16 free fermions in a floor plan of seven rectangles

· A · ·
B C D E
· F G ·

The lettered columns are 1, 1, 2 and 2 wide, and the rows, from the top, 1, 1 and 2 high. Spinless fermions fill the lowest 16 levels λₙ of the continuum −∇² in their union, which has hard walls. Bound each level and the total energy. Do these levels obey Pólya's conjecture?

Bounds are rounded outwards (lower ones down, upper ones up), and the levels' ratios to Pólya's bound are rounded down. Gaps and percentages come from the printed bounds.

With area 13, the Li–Yau bound on the sum is 2π×16²/13 ≥ 123.7. Cutting the region into rectangles, and freeing each side that isn't entirely wall, lowers every level. A rectangle's levels are π² times the sum of (half-waves/length)² along x and y:

piece | size | hard on | levels/π²
AC | 1×2 | top | 0 + (1/4)² = 1/16; 0 + (3/4)² = 9/16; 1 + (1/4)² = 17/16; 0 + (5/4)² = 25/16; 1 + (3/4)² = 25/16; too high: 1 + (5/4)² = 41/16
B | 1×1 | left, bottom, top | (1/2)² + 1 = 5/4; too high: (3/2)² + 1 = 13/4
D | 2×1 | top | 0 + (1/2)² = 1/4; (1/2)² + (1/2)² = 1/2; 1 + (1/2)² = 5/4; too high: 0 + (3/2)² = 9/4
E | 2×1 | right, bottom, top | (1/4)² + 1 = 17/16; (3/4)² + 1 = 25/16; too high: (5/4)² + 1 = 41/16
FG | 3×2 | left, right, bottom | (1/3)² + (1/4)² = 25/144; (2/3)² + (1/4)² = 73/144; (1/3)² + (3/4)² = 97/144; (2/3)² + (3/4)² = 145/144; 1 + (1/4)² = 17/16; 1 + (3/4)² = 25/16; too high: (1/3)² + (5/4)² = 241/144

Hard partitions raise every level:

piece | size | levels/π²
A, B | 1×1 | 1 + 1 = 2; too high: 1 + 2² = 5
CDFG | 3×3 | (1/3)² + (1/3)² = 2/9; (1/3)² + (2/3)² = 5/9; (2/3)² + (1/3)² = 5/9; (2/3)² + (2/3)² = 8/9; (1/3)² + 1 = 10/9; 1 + (1/3)² = 10/9; (2/3)² + 1 = 13/9; 1 + (2/3)² = 13/9; (1/3)² + (4/3)² = 17/9; (4/3)² + (1/3)² = 17/9; 1 + 1 = 2; (2/3)² + (4/3)² = 20/9; (4/3)² + (2/3)² = 20/9; too high: 1 + (4/3)² = 25/9
E | 2×1 | (1/2)² + 1 = 5/4; 1 + 1 = 2; too high: (3/2)² + 1 = 13/4

Crouzeix–Raviart levels μₙ on triangles of diameter at most h give 1/λₙ ≤ 1/μₙ + (0.1893h)² (Liu). This proves λ₁₈ ≥ 24, which lets the Lehmann–Goerisch method turn 17 piecewise polynomial Ritz functions into lower bounds. Level by level, there are four lower bounds and two upper ones:

n | ≥ cut | ≥ enclosing 6×4 box | ≥ Liu | ≥ Lehmann | ≤ Ritz | ≤ partitioned
1 | 0.61 | 0.89 | 2.10 | 2.1166 | 2.1167 | 2.20
2 | 1.71 | 1.71 | 4.91 | 4.9804 | 4.9805 | 5.49
3 | 2.46 | 2.74 | 5.26 | 5.3050 | 5.3051 | 5.49
4 | 4.93 | 3.08 | 7.51 | 7.6207 | 7.6208 | 8.78
5 | 5.00 | 3.56 | 9.06 | 9.2054 | 9.2056 | 10.97
6 | 5.55 | 4.93 | 10.65 | 10.7939 | 10.7941 | 10.97
7 | 6.64 | 5.00 | 11.22 | 11.3711 | 11.3712 | 12.34
8 | 9.93 | 5.82 | 11.81 | 11.9770 | 11.9771 | 14.26
9 | 10.48 | 6.64 | 13.14 | 13.3458 | 13.3460 | 14.26
10 | 10.48 | 6.85 | 14.23 | 14.5320 | 14.5324 | 18.65
11 | 10.48 | 7.47 | 15.22 | 15.4979 | 15.4983 | 18.65
12 | 12.33 | 8.01 | 16.20 | 16.4591 | 16.4599 | 19.74
13 | 12.33 | 9.32 | 18.31 | 18.6630 | 18.6648 | 19.74
14 | 15.42 | 9.93 | 18.40 | 18.7580 | 18.7595 | 19.74
15 | 15.42 | 10.14 | 19.35 | 19.7371 | 19.7397 | 19.74
16 | 15.42 | 10.48 | 20.61 | 21.0580 | 21.0641 | 21.94

Below, bracketing sums the cut and partitioned columns, and the finer Liu row and the last row sum theirs. The other rows are separate runs. Rows with a polynomial degree use Lehmann–Goerisch and Ritz, on meshes that are plain or graded towards the re-entrant corners. Liu's totals are compared with the last upper bound.

method | size | total ≥ | total ≤ | gap/upper | time
bracketing | 5 and 4 pieces | 139 | 223 | 38% | –
Liu, h = 0.56 | 256 edges | 159.8 | – | 21% | 60 ms
Liu, h = 0.14 | 4336 edges | 197.9 | – | 1.8% | 0.7 s
degree 2 | 73 functions | no bound, as Ritz value 17 is 26.32 | 224.8 | – | 8 ms
degree 3 | 178 functions | 194.7 | 203.3 | 4.2% | 30 ms
degree 3, graded | 586 functions | 197.9 | 202.4 | 2.2% | 70 ms
degree 5, graded | 2846 functions | 201.421 | 201.436 | 0.0074% | 0.3 s

Pólya's λₙ ≥ 4πn/13 holds for all 16: in order, the levels are at least 2.18, 2.57, 1.82, 1.97, 1.90, 1.86, 1.68, 1.54, 1.53, 1.50, 1.45, 1.41, 1.48, 1.38, 1.36, 1.36 times as high. Summed, it would give 131.4, or 65% of the last upper bound.